Bounds on the magnetization of the extended Hubbard model on the zigzag ladder at n = 9/8

Spin-½ electrons move on an infinite one-dimensional lattice. The bonds are of two types:
  α (first neighbours): j–(j+1), with t = 1, V = 3
  β (second neighbours): j–(j+2), with t = 0.3, V = 0.9
Each site has four bonds.

  H = Σ_bonds [−t T_ij + V n_i n_j] + Σ_sites U d_i,

with T_ij = Σ_σ (c†_iσ c_jσ + h.c.), n_i = n_i↑ + n_i↓ and d_i = n_i↑ n_i↓. Here U = 4. There are n = 9/8 electrons per site. Let m be twice the total Sᶻ per site, and e(m) the lowest energy per site at that m. How large can m be in a ground state, with and without a field term −b m?

Bounds are rounded outwards (lower ones down, upper ones up), the lines' intercepts down and trial values Φ up; a tiny safety margin can shift even round values. Percentages come from the printed numbers, and the percentage of saturation is rounded up.

Lower bounds come from Anderson's argument. In a symmetry-averaged state equivalent terms have equal means, so one cell of H − μ Σ n_i − 2bSᶻ has the same mean as any cluster operator h with the same total coefficient for each type of term. That mean is at least the lowest level of h over all particle numbers. The coefficients are optimized on the sites 0 1 2 3, and then on 0 1 2 3 4 5 6, there with T_ij and S_i·S_j allowed on further pairs (S_i the spin at i), in 4 s a point. Upper bounds are from matrix-product states of bond dimension up to 56. The gap between the two is given relative to the energy 1.141 that the lowest trial state gains over uncorrelated sites, filled at random so as to minimize just the on-site terms. These have energy 5.436.

At m = 1/8, with sites numbered from 1 as listed, the coefficients on four sites, at μ = 12.4 and b = 0.21, round to
  h = −0.59(T_12 + T_34)/2 − 0.41 T_23 − 0.3(T_13 + T_24)/2 + 0.29(d_1 + d_4)/2 + 3.71(d_2 + d_3)/2 + 1.18(n_1 n_2 + n_3 n_4)/2 + 1.82 n_2 n_3 + 0.9(n_1 n_3 + n_2 n_4)/2 − 2.8(n_1 + n_4)/2 − 9.6(n_2 + n_3)/2 − 0.09(Sᶻ_1 + Sᶻ_4)/2 − 0.33(Sᶻ_2 + Sᶻ_3)/2.
With 0, 1, 2, … electrons the lowest levels are about 0.00, −5.34, −8.74, −9.74, −9.824, −9.826, −9.77, −8.48, −5.20. The proved minimum gives e ≥ −9.8263 + 12.4 × 1.125 + 0.21 × 0.125 ≥ 4.149. Keeping more decimals of the minimum gives 4.150.

At m = 3/4, the coefficients on four sites, at μ = 10.87 and b = 1.69, round to
  h = −0.53(T_12 + T_34)/2 − 0.47 T_23 − 0.3(T_13 + T_24)/2 + 1.26(d_1 + d_4)/2 + 2.74(d_2 + d_3)/2 + 1.8(n_1 n_2 + n_3 n_4)/2 + 1.2 n_2 n_3 + 0.9(n_1 n_3 + n_2 n_4)/2 − 3.72(n_1 + n_4)/2 − 7.15(n_2 + n_3)/2 − 0.98(Sᶻ_1 + Sᶻ_4)/2 − 2.4(Sᶻ_2 + Sᶻ_3)/2.
The levels are about 0.00, −4.71, −7.26, −8.40, −8.661, −8.659, −8.13, −6.11, −2.14. The proved minimum gives e ≥ −8.6608 + 10.87 × 1.125 + 1.69 × 0.75 ≥ 4.835. A separate certificate, not shown, has less rounded coefficients, and its own minimum over all particle numbers gives 4.837.

The table's other lower bounds, including all those on 7 sites, come from separate certificates that are not shown. Unless stated otherwise, what follows uses the better lower bound in each row. Full polarization is m = 7/8. Each certificate holds at every m, as a line of slope b below e(m).
m | lower bound, 4 sites | lower bound, 7 sites | upper bound | gap | the better bound's line
0 | 4.145 | 4.240 | 4.295 | 4.8% | 4.24
1/8 | 4.150 | 4.264 | 4.315 | 4.5% | 4.223 + 0.328m
3/8 | 4.314 | 4.423 | 4.474 | 4.5% | 4.051 + 0.992m
1/2 | 4.460 | 4.557 | 4.602 | 3.9% | 3.996 + 1.122m
5/8 | 4.627 | 4.710 | 4.749 | 3.4% | 3.896 + 1.301m
3/4 | 4.837 | 4.875 | 4.906 | 2.7% | 3.866 + 1.345m
7/8 | 5.049 | 5.049 | 5.067 | 1.6% | –
At full polarization any large enough b will do, so no line is listed.

Without a field, no line may lie above a trial energy at the ground state's m. Here the state with m = 0 reaches 4.295, so m ≤ (4.295 − 4.223)/0.328 ≤ 0.22. That is 26% of saturation at most. By convexity and spin reversal e(0) is the minimum, so full polarization costs at least 5.049 − 4.295 = 0.754 and at most 5.067 − 4.240 = 0.827 per site. To beat the state with m = 5/8, saturation needs b ≥ (5.049 − 4.749)/0.25 ≥ 1.200.

In a field, m minimizes e − bm. A line a + sm and a trial value Φ of e − bm then require a + (s − b)m ≤ Φ.
  At b = 0.3 the state with m = 1/8 reaches 4.278, so m ≤ (4.278 − 4.051)/(0.992 − 0.3) ≤ 0.33.
  At b = 0.5 the state with m = 1/8 reaches 4.253, so m ≤ (4.253 − 4.051)/(0.992 − 0.5) ≤ 0.42.
  At b = 0.8 the state with m = 3/8 reaches 4.174, so m ≥ (4.174 − 4.223)/(0.328 − 0.8) ≥ 0.10 and m ≤ (4.174 − 3.996)/(1.122 − 0.8) ≤ 0.56.
  At b = 1.1 the state with m = 1/2 reaches 4.052, so m ≥ (4.052 − 4.223)/(0.328 − 1.1) ≥ 0.22 and m ≤ (4.052 − 3.866)/(1.345 − 1.1) ≤ 0.76.

Convexity also brackets the field that holds a given m between chords (lower limits under 0.01 are left out):
  m = 1/8: b ≤ (4.474 − 4.264)/0.25 ≤ 0.84
  m = 3/8: b ≥ (4.423 − 4.315)/0.25 ≥ 0.43 and b ≤ (4.906 − 4.423)/0.375 ≤ 1.29
  m = 1/2: b ≥ (4.557 − 4.474)/0.125 ≥ 0.66 and b ≤ (5.067 − 4.557)/0.375 ≤ 1.36
  m = 5/8: b ≥ (4.710 − 4.474)/0.25 ≥ 0.94 and b ≤ (5.067 − 4.710)/0.25 ≤ 1.43
  m = 3/4: b ≥ (4.875 − 4.602)/0.25 ≥ 1.09 and b ≤ (5.067 − 4.875)/0.125 ≤ 1.54